Barta's bound for the Heisenberg model on a 9-site fragment of the honeycomb lattice

For 9 spins 1/2, H = Σ Sᵢ·Sⱼ over 8 bonds: 1–2, 1–3, 2–4, 4–5, 4–6, 6–7, 7–8, 7–9. Bound the lowest energy E with total Sᶻ = 3/2, and the step from E to the lowest energy with Sᶻ = 5/2.

Bounds are rounded outwards (lower ones down, upper ones up) unless marked “about”. Errors and the step's range come from the printed bounds.

Rotating the sublattice {1,4,7} by π about z (Marshall) makes every exchange element −1/2, so E ≥ min Hψ/ψ for any ψ > 0 on the 84 configurations with 3 spins down. By Lieb–Mattis the ground state has spin (6 − 3)/2 = 3/2, so E is its energy. If a counts antiparallel bonds, ψ = 1 has Hψ/ψ = 2 − a. As a is at most 8 and averages 8×2×3×6/(9×8) = 4, −6 ≤ E ≤ −2.000.

Take ψ = tᵃ with t = 1.44. Exchanging an antiparallel bond's spins adds −½t^(the change in a) to the diagonal energy. The worst configuration at each a:
a | configurations | down spins of the worst | Hψ/ψ
8 | 1 | {1,4,7} | −2 − ½(t⁻¹ + 4t⁻² + 3t⁻³) ≥ −3.815
7 | 1 | {3,4,7} | −1.5 − ½(t + t⁻¹ + 3t⁻² + 2t⁻³) ≥ −3.626
6 | 6 | {1,5,7} | −1 − ½(t² + 1 + 2t⁻¹ + 2t⁻²) ≥ −3.714
5 | 18 | {1,6,7} | −0.5 − ½(t³ + 3 + t⁻¹) ≥ −3.841
4 | 32 | {3,4,6} | −½(t³ + 2t + 1) ≥ −3.433
3 | 17 | {2,4,6} | 0.5 − ½(t³ + 2t²) ≥ −3.067
2 | 7 | {4,5,6} | 1 − ½(2t³) ≥ −1.986
1 | 2 | {1,2,3} | 1.5 − ½(t³) ≥ 0.007
So E ≥ −3.841. Raising t worsens the row a = 5, and lowering it a = 8. Numerically, those values of a hold 17% and 39% of the true state's weight.

For comparison, H is the sum of the stars of 2 and 3 bonds around {1,4,7}, with the minima −(2 + 2)/4 and −(3 + 2)/4, so E ≥ −1 − 2×1.25 = −3.5.

The eigenvector certifies −3.38678 ≤ E ≤ −3.38677. Barta's and Rayleigh's bounds, each optimized, with parameters counted after symmetry and errors relative to that upper end:
  tᵃ (1 parameter): −3.827 (13%) and −3.168 (6.5%)
  a factor per bond and site (14 parameters): −3.460 (2.2%) and −3.287 (2.9%)
  + pairs at distance 2 (22 parameters): −3.409 (0.66%) and −3.38659 (0.0053%)
  + all pairs (28 parameters): −3.403 (0.48%) and −3.38662 (0.0044%)
Rayleigh's best t is about 1.871, and at its unrounded value Barta's bound is about −6.3.

With 2 spins down, such functions give [−2.094504, −2.094502]. So by them alone the step lies between −2.094504 + 3.38662 = 1.292116 and −2.094502 + 3.403 = 1.308498. That sector's eigenvector certifies [−2.094503, −2.094502], and the two eigenvectors narrow the difference to [1.292267, 1.292278].